Choosing operators to bound an observable: 5 electrons in 4 orbitals of NO at 1.35 Å

NO, with its nuclei 1.35 Å apart along z. We keep 5 electrons in 4 localized ROHF/cc-pVDZ orbitals of the doublet, and freeze the other 10. Filled in the mean field: 1 = πx(N–O), 2 = πy(N–O). Half filled: 3 = πx*(N–O). Empty: 4 = πy*(N–O).

Let a_p and b_p remove an up and a down electron from orbital p, and E_pq = a_p†a_q + b_p†b_q. Then H = Σ h_pq E_pq + ½ Σ (pq|rs) (E_pq E_rs − δ_qr E_ps) is defined by these rounded integrals, with h_pq = h_qp and (pq|rs) = (qp|rs) = (rs|pq). Any others are set to zero. That can drop small repulsion integrals, apart from their mean field, which we add to h. With that and the rounding, this H is only a model of the active space. Energies are in millihartree.
h11 = −2793, h22 = −2680, h33 = −2235, h44 = −2348, h13 = 125, h24 = 237
(11|11) = 683, (11|22) = 560, (11|33) = 453, (11|44) = 494, (22|22) = 570, (22|33) = 463, (22|44) = 535, (33|33) = 648, (33|44) = 555, (44|44) = 599
(12|12) = 25, (13|13) = 106, (14|14) = 15, (23|23) = 13, (24|24) = 182, (34|34) = 25
(11|13) = −118, (11|24) = −131, (22|13) = −50, (22|24) = −78, (33|13) = 88, (33|24) = 95, (44|13) = 22, (44|24) = 39
(12|14) = −13, (12|23) = −4, (12|34) = 14, (13|24) = 115, (14|23) = 12, (14|34) = 2, (23|34) = 11

E₀ is the lowest energy of this finite-basis H for 5 electrons with total spin 1/2. ⟨H⟩ is linear in the moments γ_pq = ⟨E_pq⟩ and Γ(pq|rs) = ⟨E_pq E_rs⟩ − δ_qr γ_ps, the spin-free one- and two-electron reduced density matrices (RDMs). As H is real, we can take the state to be real, with γ_pq = γ_qp and Γ(pq|rs) = Γ(rs|pq) = Γ(qp|sr). Minimizing ⟨H⟩ over all values of the moments that meet a chosen set of necessary conditions is a semidefinite program, and gives a lower bound (the variational 2-RDM method, or bootstrap).

Our operators are the excitations E_pq, the triplet excitations M_pq = √6 b_p†a_q, the singlet pairs S_pq = b_q a_p + b_p a_q, the triplet pairs T_pq = √6 a_q a_p, the hole pairs S† and T†, and c_p = √2 a_p and c†. The square roots only clear fractions. Averaging a state over all directions of its spin leaves γ and Γ unchanged, so we always do so, for trial states too. Then γ and Γ determine the averages of our operators' products. Normal ordering gives
⟨E_pq†E_rs⟩ = δ_pr γ_qs + Γ(qp|rs)
⟨S_pq†S_rs⟩ = Γ(pr|qs) + Γ(ps|qr)

The N-representability conditions that we impose are:
- Sum rules, two for the number of electrons and one for the total spin: Σ γ_pp = 5, Σ_r Γ(pq|rr) = 4γ_pq and Σ Γ(pq|qp) = −4.
- Box bounds: 0 ≤ γ_pp ≤ 2, 0 ≤ Γ(pp|qq) ≤ 4, and any other γ is within ±1 and Γ within ±2.
- ⟨A†A⟩ ≥ 0 for each single operator A above.
- The square O†O has ⟨O†O⟩ ≥ 0 for every real combination O of the operators in a chosen basis, so that their moment matrix ⟨A†B⟩ is positive semidefinite. It has a block for each type of operator, and the constant 1 counts as type E. Complete blocks give the P (S, T), Q (S†, T†) and G (E, M) conditions.

This H is small enough to diagonalize, so we do that first. To make a trial state, we take the main kets of the exact lowest state, and optimize and round their amplitudes. This trial state, which we don't normalize, gives an upper bound. In its kets, pq creates the singlet pair a_p†b_q† + a_q†b_p†, pp creates a_p†b_p†, and a lone p creates a_p†.
ψ = 50|11 22 3⟩ − 13|11 44 3⟩ − 5|11 23 4⟩ + 5|24 33 1⟩ − 4|33 44 1⟩ − 3|22 33 1⟩ − 2|12 33 4⟩
Its energy is U ≈ −8100.147, and its correlation energy, counted from its first ket, is 75. The orbitals hold 1.96, 1.82, 1.04 and 0.18 electrons. By the gap we mean U minus the lower bound, and by a gain or loss a rise or fall of the lower bound. We also solve with complete blocks beforehand, and use that bound and E₀ to judge our progress and decide when to stop.

We want to bound X = γ33 in the lowest state with this number and spin. It is the number of electrons in orbital 3, and is 1.04 in ψ. That lowest state has ⟨H⟩ ≤ U, so we add that to the conditions, and find the least and the greatest X that they allow. We start from the 32 operators that come nearest to annihilating ψ, add 10 by a greedy search for the energy's bound, and drop 11 that add little to it. That gives this basis:
Block E: E11, E13, E24, E31, E33, E42, E44
Block M: M11, M12, M13, M14, M22, M32, M34, M44
Block S: S24, S33, S44
Block S†: all but S23† and S34†
Block T†: all but T34†

We first find the interval that complete blocks allow, so that we can stop if ours gets nearly as narrow. At each step we look for single operators or groups of up to three that would rule out the solution at either end, and shortlist them by cheap estimates that use ψ. We try each candidate by solving for both ends again, and keep the one that narrows the interval most per operator. Those that we show or work through are picked afterwards: the winner, the best for each end and for the energy, and a sample that favours the better ones. We give each with the lowest eigenvalue that its block would have at each end's solution, and with what it would gain for the energy's own lower bound. The ends are rounded outwards, and their rises and falls follow from the rounded ends. Choices are made before rounding, and ties or very near ties are broken arbitrarily. Gains, losses and computed bounds follow from the rounded gaps, so a very small gain or loss shows as zero. Moments, matrix entries, weights and other diagnostics are each rounded from unrounded values, so they can disagree in the last digits, or show as zero when small. Numbers are computed in floating point unless they are called proved. Proved bounds are also rounded outwards, and the proof rounds U up. By the minimizer we mean the optimal moments, taken near their analytic centre if they aren't unique.

Step 1. Now 0.019 ≤ X ≤ 1.248, and the gap is 69.7. We try 22 candidates, and show 9.
The solution with the least X has Γ(33|33) = 0.0193 (0.07 in ψ), Γ(23|43) = −0.094 (0.00 in ψ; coefficient 22 in ⟨H⟩, counting every term with this moment), Γ(24|42) = −1.04 (0.01 in ψ; coefficient 182 in ⟨H⟩), Γ(11|11) = 1.87, Γ(12|14) = 0.01, Γ(13|13) = −0.124 and Γ(22|44) = 2.10. For O = S33 + 0.2 S24 + 0.07 S11,
⟨O†O⟩ = 2Γ(33|33) + 0.04[Γ(22|44) + Γ(24|42)] + 0.0098Γ(11|11) + 0.8Γ(23|43) + 0.28Γ(13|13) + 0.056Γ(12|14) = 0.0386 + 0.0424 + 0.0183 − 0.0752 − 0.0347 + 0.0006 = −0.0100, against 0.17 in ψ.
add | eigenvalue at the least X | at the greatest | rise of the least X | fall of the greatest | gain for the energy
E23, E43 | −2.0 | −0.35 | 0.075 | 0.020 | 31.8
M33 | −0.021 | −0.10 | 0.000 | 0.007 | 1.3
M41 | −0.000039 | −0.092 | 0.000 | 0.005 | 0.0
S11 | −0.015 | −0.014 | 0.000 | 0.000 | 0.6
S22 | −0.0046 | −0.10 | 0.000 | 0.001 | 0.2
S23, S34 | −2.0 | −0.77 | 0.076 | 0.063 | 30.3
S23†, S34† | −1.9 | −1.0 | 0.140 | 0.105 | 48.1
S34† | −0.46 | −0.59 | 0.010 | 0.024 | 8.6
T34† | −0.71 | −0.63 | 0.021 | 0.066 | 35.0
We keep S23† and S34†.

Step 2. Now 0.159 ≤ X ≤ 1.143, and the gap is 21.55. We try 21 candidates, and show 7.
The solution with the greatest X has γ24 = −0.14 (0.04 in ψ; coefficient 474 in ⟨H⟩), Γ(34|43) = −0.20 (−0.11 in ψ; coefficient 25 in ⟨H⟩), Γ(14|23) = 0.17 (0.04 in ψ; coefficient 24 in ⟨H⟩), γ22 = 1.82, γ44 = 0.20, Γ(14|41) = −0.19, Γ(14|43) = 0.01, Γ(23|32) = −0.97 and Γ(23|34) = −0.14. For O = E34 − 0.6 E14 + 0.4 E32,
⟨O†O⟩ = [γ44 + Γ(34|43)] + 0.36[γ44 + Γ(14|41)] + 0.16[γ22 + Γ(23|32)] − 1.2Γ(14|43) + 0.8[γ24 + Γ(23|34)] − 0.48Γ(14|23) = 0.000 + 0.004 + 0.136 − 0.012 − 0.224 − 0.082 = −0.178, against 0.077 in ψ.
add | at the least | at the greatest | rise | fall | energy
E14, E32, E34 | 0 | −0.12 | 0.000 | 0.012 | 0.12
E22 | −0.030 | −0.0052 | 0.051 | 0.001 | 1.83
M21 | 0 | −0.0017 | 0.000 | 0.000 | 0.00
M24 | −0.0069 | −0.0027 | 0.001 | 0.000 | 1.01
M31 | −0.048 | −0.0037 | 0.009 | 0.000 | 0.22
M42 | −0.00014 | −0.0011 | 0.000 | 0.000 | 0.12
T34† | −0.16 | −0.15 | 0.069 | 0.023 | 10.41
We keep T34†, which puts a triplet pair into πx*(N–O) and πy*(N–O).

Step 3. Now 0.228 ≤ X ≤ 1.120, and the gap is 11.14. We try 21 candidates, and show 8.
The solution with the greatest X has Γ(34|34) = −0.1616 (0.00 in ψ; coefficient 25 in ⟨H⟩), Γ(11|33) = 1.99, Γ(13|31) = −0.99, Γ(13|33) = 0.165, Γ(14|34) = −0.005, Γ(33|33) = 0.254 and Γ(44|44) = 0.1212. For O = S44 + 0.8 S33 − 0.25 S13,
⟨O†O⟩ = 2Γ(44|44) + 1.28Γ(33|33) + 0.0625[Γ(11|33) + Γ(13|31)] + 3.2Γ(34|34) − Γ(14|34) − 0.8Γ(13|33) = 0.2424 + 0.3251 + 0.0625 − 0.5171 + 0.0050 − 0.1320 = −0.0141, against 0.40 in ψ.
add | at the least | at the greatest | rise | fall | energy
E12, E32, E34 | 0 | −0.071 | 0.000 | 0.014 | 0.00
M23 | 0 | −0.0084 | 0.000 | 0.001 | 0.00
M24 | −0.089 | −0.00031 | 0.033 | 0.000 | 1.30
M24, M33 | −0.19 | −0.00090 | 0.045 | 0.000 | 1.41
M24, M42 | −0.10 | −0.071 | 0.042 | 0.006 | 1.86
M31 | −0.0028 | −0.0038 | 0.000 | 0.000 | 0.22
S13 | −0.029 | −0.025 | 0.005 | 0.000 | 0.01
S22 | −0.0044 | −0.12 | 0.000 | 0.006 | 0.70
We keep M24, which moves an electron from πy*(N–O) to πy(N–O) and flips its spin.

Step 4. Now 0.261 ≤ X ≤ 1.120, and the gap is 9.84. We try 19 candidates, and show 10.
The solution with the greatest X has Γ(34|43) = −0.19 (−0.11 in ψ; coefficient 25 in ⟨H⟩). For A = E34 and B = E23,
⟨A†A⟩ = γ44 + Γ(34|43) = 0
⟨A†B⟩ = Γ(23|43) = −0.0077, ⟨B†B⟩ = γ33 + Γ(23|32) = 0.16
So O = A + 0.05B has ⟨O†O⟩ = −0.00037, against 0.069 in ψ.
add | at the least | at the greatest | rise | fall | energy
1 | −0.0042 | −0.0016 | 0.012 | 0.001 | 0.00
E22 | −0.020 | −0.0031 | 0.012 | 0.001 | 0.00
E23, E34 | 0 | −0.00036 | 0.000 | 0.000 | 0.00
E23, E34, E43 | −0.044 | −0.034 | 0.009 | 0.003 | 0.01
E23, E43 | −0.034 | 0 | 0.006 | 0.000 | 0.00
M21 | 0 | −0.000007 | 0.000 | 0.000 | 0.00
M23 | 0 | −0.0088 | 0.000 | 0.001 | 0.00
M33 | −0.088 | −0.00057 | 0.012 | 0.000 | 0.11
M42 | −0.014 | −0.070 | 0.009 | 0.006 | 0.56
M43 | 0 | −0.0014 | 0.000 | 0.000 | 0.00
We keep M42, which moves an electron from πy(N–O) to πy*(N–O) and flips its spin.

Step 5. Now 0.270 ≤ X ≤ 1.114, and the gap is 9.28. We try 19 candidates, and show 6.
The solution with the least X has Γ(11|33) = 0.1991 (2.00 in ψ), γ11 = 1.7539, γ33 = 0.2705, Γ(11|11) = 1.560 and Γ(33|33) = 0.110. For O = E11 + 0.9 E33 − 2,
⟨O†O⟩ = [γ11 + Γ(11|11)] + 0.81[γ33 + Γ(33|33)] + 4 + 1.8Γ(11|33) − 4γ11 − 3.6γ33 = 3.3139 + 0.3082 + 4.0000 + 0.3584 − 7.0156 − 0.9738 = −0.0089, against 0.80 in ψ.
add | at the least | at the greatest | rise | fall | energy
1 | −0.0047 | −0.000006 | 0.015 | 0.000 | 0.04
E12, E32, E34 | 0 | −0.044 | 0.000 | 0.009 | 0.00
E22 | −0.023 | −0.000007 | 0.015 | 0.000 | 0.04
M33 | −0.072 | −0.0044 | 0.014 | 0.001 | 0.36
S11 | −0.042 | −0.00065 | 0.011 | 0.000 | 0.10
S22 | −0.0046 | −0.093 | 0.001 | 0.005 | 0.35
We keep the constant.

We have added 6 operators. We stop here, because little is left to gain in this way. A greedy search for the energy's bound, in which we allow larger groups, would have added M24, M33, M42, S23†, S34† and T34† instead.
basis | least X | greatest X | energy's gap
chosen for X | 0.28 | 1.12 | 9.24
chosen for the energy | 0.28 | 1.12 | 8.92
complete | 0.31 | 1.10 | 8.14

For a proof, we bound H + fX from below with our basis, where 1/|f| is about the multiplier of the energy condition at each end. The certificates, rounded to rational numbers and verified in exact arithmetic, prove that in every state with this number and spin:
⟨H⟩ + 32X ≥ −8091.1, so ⟨H⟩ ≤ −8100.1 gives X ≥ 0.28.
⟨H⟩ − 150X ≥ −8267.2, so ⟨H⟩ ≤ −8100.1 gives X ≤ 1.12.
So we have proved 0.28 ≤ X ≤ 1.12 in the lowest state of this H with this number and spin. The exact state from our earlier diagonalization has X ≈ 1.04.